Ground state of 6 particles with the Riesz repulsion 1/r² on a sphere under gravity

6 identical classical particles lie on the sphere ρ² + z² = 1, each with the energy U = 10(1 + z) (ρ is the distance from the z axis). Each of the 15 pairs adds v = 1/r², with r the straight-line distance. Enclose the lowest energy E₀ over all configurations.

Bounds, including the cost of any other n, are rounded outwards (lower ones down, upper ones up). Gaps come from the printed bounds.

The tangent in r² at r = 1.55 gives v ≥ 0.83246 − 0.17325r² (rounded outwards). All points lie in a ball of squared radius 1, so Σ_pairs r² ≤ 36, while U ≥ 0, and E₀ ≥ 6.2.

The best of 600 numerical descents (point group C5v), with its particles grouped by place on the meridian, and with distances and energies from the unrounded positions:
particles | ρ | z | azimuths φ (°) | nearest r | ΣU | Σv within
5 | 0.727 | −0.687 | 0 72 144 216 288 | 0.792 | 15.67422 | 9.45722
1 | 0 | −1 | – | 0.792 | 0 | 0
Pairs between rows add 7.97488. The total, verified and rounded up, gives E₀ ≤ 33.1064.

Let K(x, x′) = Σ_m K_m(s, s′) cos m(φ − φ′), s being the place on the meridian. If each K_m is a positive semidefinite form in a few functions of s, then Σ_ij K, with i = j included, is a sum of squares. Subtracting it and sharing the one-body terms among the pairs gives E₀ ≥ 15 min [v − 2K(x, x′) + W(x) + W(x′)] with W = [U − K(x, x)]/5. With functions adapted to the trial configuration above, a semidefinite program picks K at sampled positions, and the minimum is then bounded rigorously on small cells that cover all positions. Its dual, the relaxed optimum, is a pair distribution that no configuration need have. The table gives its (uncertified) particle count and mean z in zones cut midway between the rows above, omitting zones with under 0.01 and merging neighbours whose means nearly coincide. Gaps are relative to 6a|v′(a)| = 19.1, with a = 0.792 the median nearest distance.
functions for m = 0, 1, … | relaxed optimum | lower bound | gap | seconds
3 1 | 6 at −0.77 | 29.14 | 21% | 4.6
4 2 1 | 5.43 at −0.73, 0.57 at −1 | 31.74 | 7.2% | 5.2
6 3 2 2 | 4.98 at −0.69, 1.02 at −1 | 33.0904 | 0.084% | 7.0
7 5 4 3 2 1 | 5 at −0.69, 1 at −1 | 33.0995 | 0.036% | 6.4

A harmonic costs nothing on a thin ring where its own sum vanishes. On the trial's largest row, the unrounded angles give Σ_ij cos m(φ − φ′) = 0, 0, 0, 0, 25 for m = 1 to 5. Most of the best kernel's gap of 0.0069 is lost in passing from sampled positions to whole cells.

The number n of particles with z > cos(7π/8) ≈ −0.924 is 5 in the trial and 5 in the best kernel's relaxed optimum. Once n is fixed, pairs with two, one or no particles there can have separate minima. For n = 5 a new kernel gives 10 × 2.2018566 + 5 × 2.2167542 ≥ 33.1023. One more kernel is made for n = 0 to 4 together and one for n = 6 (20 s in all), and each n takes the best bound from any kernel, the earlier ones included:
n | E, at least
0 to 2 | 34.7051
3 | 34.2741
4 | 33.7122
5 | 33.1023
6 | 33.7189
Every ground state thus has n = 5, and any other n costs at least 0.6 more. In all, 33.1023 ≤ E₀ ≤ 33.1064, a gap of 0.021% against the tangent's 141%.